Rotational levels of ¹³²Xe¹⁹F⁺ up to J = 80

For the ¹Σ⁺ state of ¹³²Xe¹⁹F⁺, let ρ = r/(1.876 Å) > 0 be the scaled bond length and z = 1 − 1/ρ. At rotational quantum number J, in cm⁻¹,

H_J = 0.2884(−d²/dρ² + J(J + 1)/ρ²) + V, V = 345200z² − 633000z³ − 594000z⁴ − 1486000z⁵ + 24000000z⁶.

The constant B = 0.2884 belongs to the reduced mass 16.607 u. V was fitted to CCSD(T)/def2-TZVPP energies from 1.68 to 2.19 Å (rms error 4 cm⁻¹ about its unrounded minimum) and made to keep a single well outside that range; the rounded numbers define H_J.

Bound the lowest eigenvalue E(J) for J ≤ 80, and the rotational constant B₀ = 0.2884⟨1/ρ²⟩ of the J = 0 state. All claims are about this model, not about experiment.

Bounds, including the coefficients of linear ones, the range of B₀'s percentage change and any figure marked "at least", are rounded outwards (lower ones down, upper ones up). Gaps and percentages come from the printed numbers.

By Sturm's theorem V ≥ 218200(z − 0.0005)² − 0.17 for all z < 1. The right side is Kratzer's potential, 218200/ρ² − 436181.8/ρ + 217981.7. Its 1/ρ² term joins the centrifugal one, leaving a Coulomb problem at any J. With g = 218200/0.2884 = 756588.072 and n = ½ + √(g + (J + ½)²),

E(J) ≥ 218200·0.9995²·(1 − g/n²) − 0.17.

At J = 0, n = 870.320856 and E ≥ 250.2; at J = 80, n = 874.037820 and E ≥ 2098.2. The curve 217000z², also under V and with its own g = 752427.184, gives a lower bound β on the next level when n is raised by 1.

Trial functions ρ^p exp(−bρ) have rational moments. For J = 0 take p = 1089.4 and b = 1087, so that (2178.8 − k)⟨zᵏ⁺¹⟩ = (4.8 − 2k)⟨zᵏ⟩ + k⟨zᵏ⁻¹⟩ and ⟨z⟩ = 0.00220, ⟨z²⟩ = 0.000462011, ⟨z³⟩ = 2.194×10⁻⁶, ⟨z⁴⟩ = 6.36×10⁻⁷, ⟨z⁵⟩ = 3.10×10⁻⁹ and ⟨z⁶⟩ = 1.46×10⁻⁹. The kinetic energy is 0.2884·1087²/2177.8 = 156.472 and ⟨V⟩ = 159.486 − 1.389 − 0.378 − 0.005 + 0.035. The sum ε, rounded up below, is an upper bound, and with the variance σ² Temple's lower bound is ε − σ²/(β − ε).

J | Kratzer's bound | p | b | ε | σ² | β | Temple's bound
0 | 250.2 | 1089.4 | 1087 | 314.23 | 237 | 748.6 | 313.67
20 | 371.0 | 1088.8 | 1086 | 434.84 | 238 | 869 | 434.28
40 | 720.9 | 1085.9 | 1082 | 784.69 | 239 | 1218.1 | 784.13
60 | 1297.8 | 1081.7 | 1076 | 1362.37 | 242 | 1793.6 | 1361.79
80 | 2098.2 | 1075.3 | 1067 | 2165.47 | 246 | 2591.9 | 2164.88

At J = 80 the gap between the bounds, relative to the rotational energy 1851, is 3.6% with Kratzer's curve (200 ms) and 0.032% with Temple's (90 ms, given β). Mixing in the powers ρ^(p−2) to ρ^(p+2) gives [2165.32704, 2165.32774], or 3.8×10⁻⁵% (4 ms, given β, p and b), and with ρ^(p−4) to ρ^(p+4) the gap is 1.1×10⁻⁷% (7 ms). Those nine functions give 314.095515 ≤ E(0) ≤ 314.095517, 434.705107 ≤ E(20) ≤ 434.705108, 784.559888 ≤ E(40) ≤ 784.559890, 1362.228915 ≤ E(60) ≤ 1362.228917 and 2165.327647 ≤ E(80) ≤ 2165.327649.

H_J is linear in λ = J(J + 1), so E is a minimum of linear functions and concave in λ. It lies above the chord from λ = 0 to 6480, and below the line given by the J = 0 trial function, whose ⟨1/ρ²⟩ is 2174²/(2178.8·2177.8). For all 81 values of J at once,

314.095 + 0.285683λ ≤ E(J) ≤ 314.23 + 0.287263λ.

At J = 40 (λ = 1640) this reads 782.61512 ≤ E ≤ 785.34132. The chord loses 1.9 there, against 64 for Kratzer's curve.

B₀ is the slope at λ = 0, so it lies between the slopes of the chords on either side. The operator is just as well defined for the unphysical λ = ±¼. Thirteen functions give E ≥ 314.023699606 at λ = −¼, E ≤ 314.095516591 at 0 and E ≥ 314.167333542 at ¼, so 0.28726780 ≤ B₀ ≤ 0.28726794. Zero-point motion thus changes the rotational constant of ¹³²Xe¹⁹F⁺ by −0.3926% to −0.3925%. Dunham's first-order estimate, with ω = 2√(0.2884·345200) and a₁ = −633000/345200 − 2, is B + 3B²(1 + a₁)/ω = 0.2872795, too high by at least 1.1×10⁻⁵.

Concavity also makes the rigid rotor E(0) + B₀λ an upper bound. Its certified excess, beside the usual centrifugal estimate (0.2884²/345200)λ², is:

J | excess | estimate
20 | [0.042883, 0.042945] | 0.042503
40 | [0.65481, 0.65506] | 0.64805
60 | [3.26674, 3.26727] | 3.2276
80 | [10.2632, 10.2642] | 10.117

At J = 80 the estimate is too low by at least 0.14.

Gaps and ratios use the printed bounds unless stated. Intermediate decimals and uncertified values are each rounded from full precision.